Which solvable potential comes closest to a sum of two powers?

In the continuum in three dimensions, H = −∇² + V(r) (ħ = 1, mass ½), with V(r) = r^(3/2) − 4/r. With n radial nodes, bound the levels (n = 0, ℓ = 1), (n = 1, ℓ = 0), (n = 0, ℓ = 2) and (n = 1, ℓ = 1) by pointwise comparison with solvable potentials. Errors, in brackets, are relative to the kinetic energy.

Bounds are rounded outwards (lower ones down, upper ones up). Errors and the gap come from the printed numbers.

Let U be V plus the centrifugal term. If U − W ≥ c everywhere, min–max puts each level above c plus W's level, and U − W ≤ c puts it below. Each c is proved in interval arithmetic, for rounded parameters. Only some of the forms tried are listed. On each side the last is the best, leaving aside any that barely improves on a simpler one. Errors are measured from the middle of the node count's interval.

For n = 0, ℓ = 1, U = r^(3/2) − 4/r + 2/r², and a validated node count gives 1.2833 < E < 1.2834, with a kinetic energy near 2.99.
- The Coulomb form, W = s(s − 1)/r² − b/r, has the level −b²/(2n + 2s)². With s = 2 and b = 6.54: W = 2/r² − 6.54/r and U − W ≥ 3.429, tightest at r ≈ 1.2. Adding −(6.54/4)² ≈ −2.673 gives E ≥ 0.75 (18%).
- The Pöschl–Teller form, W = α²s(s − 1)/sinh²(αr) − α²b(b + 1) sech²(αr), has the level −α²(b − s − 2n)² if b > s + 2n. With α = 0.51, s = 1.54 and b = 5.09: W = 0.21629916/sinh²(0.51r) − 8.06260581 sech²(0.51r) and U − W ≥ 4.44, tightest at r ≈ 0.68 and 1.8. Adding −(0.51·3.55)² ≈ −3.278 gives E ≥ 1.16 (4.1%).
- From below, the search found no gain from moving s away from 2 in the Coulomb form.
- The oscillator form, W = s(s − 1)/r² + b²r², has the level b(4n + 2s + 1). With s = 2 and b = 1.09: W = 2/r² + 1.1881r² and U − W ≤ −3.502, tightest at r ≈ 1.5. Adding 1.09·5 ≈ 5.450 gives E ≤ 1.95 (22%).
- The trigonometric Rosen–Morse form, W = s(s − 1)α²/sin²(αr) − bα cot(αr), has the level −b²/(2n + 2s)² + α²(n + s)² inside a wall at π/α. With α = 0.74, s = 2.13 and b = 5.22: W = 1.31801844/sin²(0.74r) − 3.8628 cot(0.74r) and U − W ≤ 0.3558, tightest at r ≈ 0.73 and 1.9. Adding 1.5762² − (5.22/4.26)² ≈ 0.9829 gives E ≤ 1.339 (1.9%).
- From above, the search found no gain from moving s away from 2 in the oscillator form.
The gap is 6.0%. This is how far the two best curves lie from U:
r | 0.49 | 0.85 | 1.3 | 1.9 | 2.6
probability inside r | 2% | 15% | 47% | 84% | 98%
Pöschl–Teller, below | 0.257 | 0.043 | 0.070 | 0.006 | 0.423
trigonometric Rosen–Morse, above | 0.140 | 0.009 | 0.033 | 0.0001 | 0.327

For n = 1, ℓ = 0, U = r^(3/2) − 4/r, and a validated node count gives 2.042 < E < 2.043, with a kinetic energy near 3.68.
- Pöschl–Teller, with α = 1.2, s = 0.65 and b = 3.18: W = −0.3276/sinh²(1.2r) − 19.141056 sech²(1.2r) and U − W ≥ 1.126, tightest at r ≈ 0.12 and 1.6. Adding −(1.2·0.53)² ≈ −0.404 gives E ≥ 0.72 (36%).
- Coulomb, with s = 1 and b = 6.48: W = −6.48/r and U − W ≥ 3.38, tightest at r ≈ 1.2. Adding −(6.48/4)² ≈ −2.624 gives E ≥ 0.75 (35%).
- Oscillator, with s = 1 and b = 0.893: W = 0.797449r² and U − W ≤ −2.36, tightest at r ≈ 2.0. Adding 0.893·7 ≈ 6.251 gives E ≤ 3.90 (50%).
- Trigonometric Rosen–Morse, with α = 0.86, s = 1.02 and b = 4.18: W = 0.01508784/sin²(0.86r) − 3.5948 cot(0.86r) and U − W ≤ 0.274, tightest at r ≈ 0.21 and 2.0. Adding 1.7372² − (4.18/4.04)² ≈ 1.947 gives E ≤ 2.23 (5.1%).

For n = 0, ℓ = 2, U = r^(3/2) − 4/r + 6/r², and a validated node count gives 3.5300 < E < 3.5301, with a kinetic energy near 3.19.
- Coulomb, with s = 3 and b = 10.2: W = 6/r² − 10.2/r and U − W ≥ 5.857, tightest at r ≈ 1.8. Adding −(10.2/6)² ≈ −2.890 gives E ≥ 2.96 (18%).
- Pöschl–Teller, with α = 0.26, s = 2.52 and b = 13.7: W = 0.25893504/sinh²(0.26r) − 13.613964 sech²(0.26r) and U − W ≥ 11.942, tightest at r ≈ 1.2 and 2.5. Adding −(0.26·11.18)² ≈ −8.4495 gives E ≥ 3.492 (1.2%).
- Oscillator, with s = 3 and b = 0.884: W = 6/r² + 0.781456r² and U − W ≤ −2.297, tightest at r ≈ 2.0. Adding 0.884·7 ≈ 6.188 gives E ≤ 3.90 (12%).
- Trigonometric Rosen–Morse, with α = 0.56, s = 3.43 and b = 8.59: W = 2.61382464/sin²(0.56r) − 4.8104 cot(0.56r) and U − W ≤ 1.4511, tightest at r ≈ 1.2 and 2.5. Adding 1.9208² − (8.59/6.86)² ≈ 2.1215 gives E ≤ 3.573 (1.3%).

For n = 1, ℓ = 1, U = r^(3/2) − 4/r + 2/r², and a validated node count gives 4.570 < E < 4.571, with a kinetic energy near 3.81.
- Coulomb, with s = 2 and b = 10.2: W = 2/r² − 10.2/r and U − W ≥ 5.857, tightest at r ≈ 1.8. Adding −(10.2/6)² ≈ −2.890 gives E ≥ 2.96 (42%).
- Pöschl–Teller, with α = 0.34, s = 1.51 and b = 9.79: W = 0.08902356/sinh²(0.34r) − 12.21130196 sech²(0.34r) and U − W ≥ 8.942, tightest at r ≈ 0.65 and 2.7. Adding −(0.34·6.28)² ≈ −4.559 gives E ≥ 4.38 (5.0%).
- Oscillator, with s = 2 and b = 0.794: W = 2/r² + 0.630436r² and U − W ≤ −1.579, tightest at r ≈ 2.4. Adding 0.794·9 ≈ 7.146 gives E ≤ 5.57 (26%).
- Trigonometric Rosen–Morse, with α = 0.62, s = 2.27 and b = 6.72: W = 1.10818676/sin²(0.62r) − 4.1664 cot(0.62r) and U − W ≤ 1.68, tightest at r ≈ 0.68 and 2.8. Adding 2.0274² − (6.72/6.54)² ≈ 3.055 gives E ≤ 4.74 (4.4%).

By these comparisons, the step from (n = 0, ℓ = 1) up to (n = 1, ℓ = 0) is between −0.6 and 1.1, which leaves their order open.